Temple and Schur bounds for Mn₅ as a 5-site fragment of the square lattice

All 5 sites are Mn³⁺ (s = 2). H = Σ J Sᵢ·Sⱼ over 5 bonds (model values, cm⁻¹):
J = 5 on 2–5
J = 4 on 1–2, 1–4, 2–3
J = 3 on 4–5
Bound E(S), the lowest energy of total spin S, and find the ground state's spin.

Bounds are rounded outwards (lower ones down, upper ones up), and the squared elements w and the terms of Schur's sum are rounded up. Errors and differences come from the printed numbers.

With S(…) summing spins, H is H₀ = 3 S(1,5)·S₄ + 4 S(1,3,4,5)·S₂ plus V = S₁·S₄ − 4 S₂·S₄ + S₂·S₅. If S(1,5), S(1,4,5) and S(1,3,4,5) have spins a, b and c, H₀ has Kambe's levels ε = −1.5 a(a+1) + 1.5 b(b+1) − 2 c(c+1) + 2 S(S+1) − 21. Piece by piece,
  S₁·S₄ ≥ −2×(2 + 1) = −6
  −4 S₂·S₄ ≥ −4×2×2 = −16
  S₂·S₅ ≥ −2×(2 + 1) = −6
So V ≥ −6 − 16 − 6 = −28.

By Weyl, a sector's nth level is at least its nth ε − 28; ρ is this bound for n = 2. Its first Kambe state has ⟨H⟩ = η ≥ E, where each bond of V adds J × projection factors × the dot product of the groups it joins. V's squared elements w to other states follow from 6j symbols, and only nonzero ones are listed. Temple gives E ≥ η − Σw/(ρ − η) if η < ρ. The Schur complement gives E ≥ L if L < ρ and Σ w/(ε − 28 − L) ≤ η − L.

S = 2, 65 multiplets: (a, b, c) = (4, 2, 4) at ε = −70, (4, 3, 4) at −61, (3, 2, 4) at −58, (4, 2, 3) at −54, …
  η = −70 + 1×(1/2)×(−10) − 4×(−1/3)×(−10) + 1×(5/12)×(−10) = −92.5, and ρ = −89.
  To (4, 3, 4) at −61: w = (−2×4 − 1)²×125/252 < 40.18
  To (3, 2, 4) at −58: w = (6×1 + 5×1)²×1/28 < 4.322
  To (4, 2, 3) at −54: w = (−4×4 − 5×1)²×1/28 = 15.75
  To (3, 3, 4) at −49: w < 0.008504
  To (3, 1, 3) at −48: w < 0.9919
  To (4, 3, 3) at −45: w = (−2×4 − 1)²×5/588 < 0.6888
  To (3, 2, 3) at −42: w < 0.04592
  To (3, 3, 3) at −33: w < 0.0001458
  Temple: E ≥ −92.5 − 61.9872698/3.5 ≥ −110.22, worse than Weyl's −98.
  Schur: L = −98.25 works, as 40.18/9.25 + 4.322/12.25 + 15.75/16.25 + 0.008504/21.25 + 0.9919/22.25 + 0.6888/25.25 + 0.04592/28.25 + 0.0001458/37.25 ≤ 4.344 + 0.353 + 0.97 + 0.001 + 0.045 + 0.028 + 0.002 + 0.001 = 5.744 ≤ 5.75. Weyl's −98 is better.

S = 1, 45 multiplets: (a, b, c) = (4, 2, 3) at ε = −62, (3, 1, 3) at −56, (4, 3, 3) at −53, (4, 2, 2) at −50, …
  η = −62 + 1×(1/2)×(−10) − 4×(−1/3)×(−8) + 1×(5/12)×(−8) = −81, and ρ = −84.
  To (3, 1, 3) at −56: w < 1.372
  To (4, 3, 3) at −53: w = (−2×4 − 1)²×20/21 < 77.15
  To (4, 2, 2) at −50: w = (−4×4 − 5×1)²×2/45 = 19.6
  To (3, 2, 3) at −50: w = (3×1 + 2×1)²×1/7 < 3.572
  To (3, 1, 2) at −44: w = 12/25 = 0.48
  To (4, 3, 2) at −41: w = (−2×4 − 1)²×1/63 < 1.286
  To (3, 3, 3) at −41: w < 0.01633
  To (3, 2, 2) at −38: w < 0.05715
  To (3, 3, 2) at −29: w < 0.0002722
  Temple fails, as η ≥ ρ.
  Schur: L = −90.89 works, as 1.372/6.89 + 77.15/9.89 + 19.6/12.89 + 3.572/12.89 + 0.48/18.89 + 1.286/21.89 + 0.01633/21.89 + 0.05715/24.89 + 0.0002722/33.89 ≤ 0.2 + 7.801 + 1.521 + 0.278 + 0.026 + 0.059 + 0.001 + 0.003 + 0.001 = 9.89 ≤ 9.89. Weyl's −90 is better.

S = 3, 70 multiplets: (a, b, c) = (4, 3, 5) at ε = −69, (4, 2, 4) at −58, (3, 3, 5) at −57, (4, 4, 5) at −57, …
  η = −69 + 1×(1/2)×(−7) − 4×(−1/20)×(−12) + 1×(13/40)×(−12) = −78.8, and ρ = −86.
  To (4, 2, 4) at −58: w = (−2×4 − 1)²×55/63 < 70.72
  To (3, 3, 5) at −57: w = (5×1 + 3×1)²×3/28 < 6.858
  To (4, 4, 5) at −57: w = (−2×4 − 1)²×33/100 = 26.73
  To (4, 3, 4) at −49: w = (−2×4 − 13×1)²×11/3600 = 1.3475
  To (3, 2, 4) at −46: w < 1.123
  To (3, 4, 5) at −45: w < 0.004286
  To (3, 3, 4) at −37: w < 0.03274
  To (4, 4, 4) at −37: w = (−2×4 − 1)²×11/2800 < 0.3183
  To (3, 4, 4) at −25: w < 0.00005103
  Temple fails, as η ≥ ρ.
  Schur: L = −93.09 works, as 70.72/7.09 + 6.858/8.09 + 26.73/8.09 + 1.3475/16.09 + 1.123/19.09 + 0.004286/20.09 + 0.03274/28.09 + 0.3183/28.09 + 0.00005103/40.09 ≤ 9.975 + 0.848 + 3.305 + 0.084 + 0.059 + 0.001 + 0.002 + 0.012 + 0.001 = 14.287 ≤ 14.29.

S = 0, 16 multiplets: (a, b, c) = (4, 2, 2) at ε = −54, (3, 1, 2) at −48, (4, 3, 2) at −45, (2, 0, 2) at −42, …
  η = −54 + 1×(1/2)×(−10) − 4×(−1/3)×(−6) + 1×(5/12)×(−6) = −69.5, and ρ = −76.
  To (3, 1, 2) at −48: w = 27/10 = 2.7
  To (4, 3, 2) at −45: w = (−2×4 − 1)²×10/7 < 115.72
  To (3, 2, 2) at −42: w = (2×1 + 1)²×9/28 < 2.8929
  To (3, 3, 2) at −33: w < 0.02449
  Temple fails, as η ≥ ρ.
  Schur: L = −82.43 works, as 2.7/6.43 + 115.72/9.43 + 2.8929/12.43 + 0.02449/21.43 ≤ 0.42 + 12.2715 + 0.2328 + 0.0012 = 12.9255 ≤ 12.93. Weyl's −82 is better.

Diagonalization certifies −94.6175 ≤ E(2) ≤ −94.6174. Errors from that upper end, relative to η − E ≈ −92.5 + 94.6174 = 2.1174, with Schur and Ritz keeping the lowest Kambe states exactly:
  Weyl: ≥ −98 (160%)
  Temple: ≥ −110.22 (737%)
  1 state: ≥ −98.25 (172%), ≤ −92.5 (100%)
  2 states: ≥ −95.19 (27%), ≤ −94.17 (21%)
  3 states: ≥ −94.95 (16%), ≤ −94.28 (16%)
  7 states: ≥ −94.704 (4.1%), ≤ −94.545 (3.4%)
  9 states: ≥ −94.633 (0.74%), ≤ −94.601 (0.77%)
  16 states: ≥ −94.6239 (0.31%), ≤ −94.6118 (0.26%)
Second-order perturbation theory, −92.5 − 40.18/9 − 4.322/12 − 15.75/16 − 0.008504/21 − 0.9919/22 − 0.6888/25 − 0.04592/28 − 0.0001458/37 ≈ −98.38, is too low by 178% of η − E.

For other spins Weyl gives E(4) ≥ −93 from (4, 4, 6), E(5) ≥ −86 from (4, 5, 7), E(6) ≥ −76 from (4, 6, 8), and no less for the rest. So S = 2 is lowest, by between −93.09 + 94.6174 = 1.5274 and −81 + 94.6175 = 13.6175 cm⁻¹.